A wire network of six cells at flux 3/8 per square

· · · 1 ·
2 3 3 1 ·
4 3 3 5 6

Equal digits mark the unit squares of one cell, and thin wires follow the cells' outlines. With f = 3/8 flux quanta per square, bound the lowest eigenvalue λ of (−i d/ds − a)², where a is the vector potential along a wire and junctions are Kirchhoff. In a superconductor, λ sets the Little–Parks shift of Tc.

Bounds are rounded outwards (lower ones down, upper ones up). Percentages come from the printed bounds.

From the picture's lower left corner, the junctions are at A(1, 2), B(3, 2), C(0, 1), D(1, 1), E(3, 1), F(4, 1), G(1, 0), H(3, 0), I(4, 0). A ring of length P whose flux is δ from an integer costs at least (2πδ/P)². Share out each wire's kinetic energy among rings:

cells enclosed | wires | P | flux | level | share | share×level ≥
1 | BE BF EF | 6 | 3/4 | π²/144 | 1/5 | 0.0137
2 | AC AD CD | 4 | 3/8 | 9π²/256 | 1/5 | 0.0693
3 | AB AD BE DG EH GH | 8 | 3/2 | π²/64 | 2/5 | 0.0616
4 | CD CG DG | 4 | 3/8 | 9π²/256 | 1/5 | 0.0693
5 | EF EH FI HI | 4 | 3/8 | 9π²/256 | 1/5 | 0.0693
6 | FI FI′ | 4 | 3/8 | 9π²/256 | 1/10 | 0.0346
1, 3, 5 | AB AD BF DG FI GH HI | 12 | 21/8 | π²/256 | 2/5 | 0.0154
1, 5, 6 | BE BF EH FI′ HI | 10 | 3/2 | π²/100 | 2/5 | 0.0394

No wire's shares may exceed 1 in all, and each wire collects share×level from every ring through it. The phase θ is for later.

wire | cells beside it | ℓ | θ = 2πf∫x dy | share used | cost per probability
AB | 3 | 2 | 0 | 4/5 | 0.0616 + 0.0154 = 0.0770
AC | 2 | 2 | 0 | 1/5 | 0.0693
AD | 2, 3 | 1 | −3π/4 | 1 | 0.0693 + 0.0616 + 0.0154 = 0.1463
BE | 1, 3 | 1 | −9π/4 | 1 | 0.0137 + 0.0616 + 0.0394 = 0.1147
BF | 1 | 4 | −15π/4 | 1 | 0.0137 + 0.0154 + 0.0394 = 0.0685
CD | 2, 4 | 1 | 0 | 2/5 | 0.0693 + 0.0693 = 0.1386
CG | 4 | 2 | 0 | 1/5 | 0.0693
DG | 3, 4 | 1 | −3π/4 | 1 | 0.0616 + 0.0693 + 0.0154 = 0.1463
EF | 1, 5 | 1 | 0 | 2/5 | 0.0137 + 0.0693 = 0.0830
EH | 3, 5 | 1 | −9π/4 | 1 | 0.0616 + 0.0693 + 0.0394 = 0.1703
FI | 5, 6 | 1 | −3π | 7/10 | 0.0693 + 0.0346 + 0.0154 = 0.1193
FI′ | 6 | 3 | −15π/4 | 1/2 | 0.0346 + 0.0394 = 0.0740
GH | 3 | 2 | 0 | 4/5 | 0.0616 + 0.0154 = 0.0770
HI | 5 | 1 | 0 | 1 | 0.0693 + 0.0154 + 0.0394 = 0.1241

The cheapest wire bounds the whole, so λ ≥ 0.0685, set by BF. From above, London's trial state has constant modulus. If its phase winds (1, 0, 2, 0, 0, 0) times around the cells, its loop currents 2πj obey Kirchhoff's equations, with lengths as resistances and winding − flux as the source:

6j₁ − j₃ − j₅ = 1 − 3/4
4j₂ − j₃ − j₄ = −3/8
−j₁ − j₂ + 8j₃ − j₄ − j₅ = 2 − 3/2
−j₂ − j₃ + 4j₄ = −3/8
−j₁ − j₃ + 4j₅ − j₆ = −3/8
−j₅ + 4j₆ = −3/8

Thus j ≈ (0.0268, −0.1175, 0.0225, −0.1175, −0.1119, −0.1217), and Σj×(right side) ≈ 0.1937. Times 4π², over the total length 23, this gives λ ≤ 0.3325. The windings (1, 0, 2, 0, 0, 1) give the next-lowest value, 0.3753.

Solving on each wire gives an exact count. The levels below k² number Σ⌊kℓ/π⌋ plus the negative pivots of the Hermitian matrix with diagonal Σ cot kℓ and off-diagonals −Σexp(iθ)/sin kℓ.

Here every kℓ is below π, so only the pivots count.

k | pivots, A to I | count
0.4553 | 3.60, 2.12, 3.06, 3.41, 3.42, 1.53, 2.17, 1.19, 0.020 | 0
0.4554 | 3.59, 2.12, 3.05, 3.40, 3.42, 1.52, 2.17, 1.18, −0.0011 | 1

The count gives 0.207298 ≤ λ ≤ 0.207390. The rings reach 33% of that upper bound, and London's exceeds it by 60%.

The three methods at this and other fields:

flux f | rings' bound, best shares | λ | London's bound | windings
1/12 | 0.0359 | 0.0756 to 0.0757 | 0.0807 | (0, 0, 0, 0, 0, 0)
1/6 | 0.0597 | 0.105 to 0.106 | 0.111 | (0, 0, 1, 0, 0, 0)
1/4 | 0.0839 | 0.184 to 0.185 | 0.202 | (1, 0, 1, 0, 0, 0)
1/3 | 0.0533 | 0.213 to 0.214 | 0.307 | (1, 0, 2, 0, 0, 0)
3/8 | 0.0712 | 0.207298 to 0.207390 | 0.333 | (1, 0, 2, 0, 0, 0)
5/12 | 0.0562 | 0.193 to 0.194 | 0.381 | (1, 0, 2, 0, 0, 1)
1/2 | 0.0827 | 0.169 to 0.170 | 0.351 | (1, 0, 2, 1, 0, 1)